Which solvable potential comes closest to the Morse potential?

In the continuum in three dimensions, H = −∇² + V(r) (ħ = 1, mass ½), with V(r) = 80(12e^(−2r) − 2e^(−r)). With n radial nodes, bound the levels (n = 0, ℓ = 3), (n = 1, ℓ = 2) and (n = 0, ℓ = 4) by pointwise comparison with solvable potentials. Errors, in brackets, are relative to the binding energy.

Bounds are rounded outwards (lower ones down, upper ones up). Errors and the gap come from the printed numbers.

Let U be V plus the centrifugal term. If U − W ≥ c everywhere, min–max puts each level above c plus W's level, and U − W ≤ c puts it below. Each c is proved in interval arithmetic, for rounded parameters. Only some of the forms tried are listed. On each side the last is the best, leaving aside any that barely improves on a simpler one. Errors are measured from the middle of the node count's interval.

For n = 0, ℓ = 3, U = 80(12e^(−2r) − 2e^(−r)) + 12/r², and a validated node count gives −2.76421 < E < −2.76420.
- The Coulomb form, W = s(s − 1)/r² − b/r, has the level −b²/(2n + 2s)². With s = 4 and b = 12.1: W = 12/r² − 12.1/r and U − W ≥ −1.947, tightest at r ≈ 2.6. Adding −(12.1/8)² ≈ −2.288 gives E ≥ −4.24 (53%).
- The Morse form, W = α²b²(e^(−2α(r − s)) − 2e^(−α(r − s))), has the level −α²(b − n − ½)² if b > n + ½, on the whole line, which only lowers it. With α = 1, s = 2.61 and b = 2.19: W = 4.7961[e^(−2(r − 2.61)) − 2e^(−(r − 2.61))] and U − W ≥ −0.018, tightest at r ≈ 2.6. Adding −(1·1.69)² ≈ −2.856 gives E ≥ −2.88 (4.2%).
- From below, the search found no gain from moving s away from 4 in the Coulomb form.
- Kratzer, with s = 16.7 and b = 197: W = 262.19/r² − 197/r and U − W ≤ 32.287, tightest at r ≈ 2.9. Adding −(197/33.4)² ≈ −34.789 gives E ≤ −2.50 (9.6%).
- The Pöschl–Teller form, W = α²s(s − 1)/sinh²(αr) − α²b(b + 1) sech²(αr), has the level −α²(b − s − 2n)² if b > s + 2n. With α = 0.5, s = 13.9 and b = 17.5: W = 44.8275/sinh²(0.5r) − 80.9375 sech²(0.5r) and U − W ≤ 0.48568, tightest at r ≈ 3.1. Adding −(0.5·3.6)² ≈ −3.24000 gives E ≤ −2.7543 (0.36%).
The gap is 4.5%. This is how far the two best curves lie from U:
r | 2 | 2.4 | 3 | 3.6 | 4.3
probability inside r | 2% | 13% | 53% | 86% | 98%
Morse, below | 0.356 | 0.021 | 0.061 | 0.191 | 0.279
Pöschl–Teller, above | 0.023 | 0.003 | 0.00007 | 0.012 | 0.055

For n = 1, ℓ = 2, U = 80(12e^(−2r) − 2e^(−r)) + 6/r², and a validated node count gives −0.6755 < E < −0.6754.
- Morse, with α = 1, s = 2.54 and b = 2.39: W = 5.7121[e^(−2(r − 2.54)) − 2e^(−(r − 2.54))] and U − W ≥ −0.0079, tightest at r ≈ 2.6 and ∞. Adding −(1·0.89)² ≈ −0.7921 gives E ≥ −0.800 (18%).
- Pöschl–Teller, with α = 0.5, s = 13.5 and b = 17.3: W = 42.1875/sinh²(0.5r) − 79.1475 sech²(0.5r) and U − W ≤ 0.1607, tightest at r ≈ 4.6. Adding −(0.5·1.8)² ≈ −0.8100 gives E ≤ −0.649 (3.9%).

For n = 0, ℓ = 4, U = 80(12e^(−2r) − 2e^(−r)) + 20/r², and a validated node count gives −1.8202 < E < −1.8201.
- Coulomb, with s = 5 and b = 17.3: W = 20/r² − 17.3/r and U − W ≥ −0.015, tightest at r ≈ 2.7 and ∞. Adding −(17.3/10)² ≈ −2.993 gives E ≥ −3.01 (65%).
- Pöschl–Teller, with α = 0.31, s = 5 and b = 10.2: W = 1.922/sinh²(0.31r) − 10.978464 sech²(0.31r) and U − W ≥ −0.034, tightest at r ≈ 2.8 and ∞. Adding −(0.31·5.2)² ≈ −2.599 gives E ≥ −2.64 (45%).
- Morse, with α = 1.1, s = 2.65 and b = 1.71: W = 3.538161[e^(−2.2(r − 2.65)) − 2e^(−1.1(r − 2.65))] and U − W ≥ −0.188, tightest at r ≈ 3.0. Adding −(1.1·1.21)² ≈ −1.772 gives E ≥ −1.96 (7.7%).
- Kratzer, with s = 16.7 and b = 189: W = 262.19/r² − 189/r and U − W ≤ 30.509, tightest at r ≈ 3.1. Adding −(189/33.4)² ≈ −32.021 gives E ≤ −1.51 (17%).
- Pöschl–Teller, with α = 0.51, s = 14.5 and b = 17.6: W = 50.914575/sinh²(0.51r) − 85.146336 sech²(0.51r) and U − W ≤ 0.7061, tightest at r ≈ 2.5. Adding −(0.51·3.1)² ≈ −2.4996 gives E ≤ −1.793 (1.5%).

By these comparisons, the step from (n = 0, ℓ = 4) up to (n = 1, ℓ = 2) is between 0.99 and 1.32, which proves their order.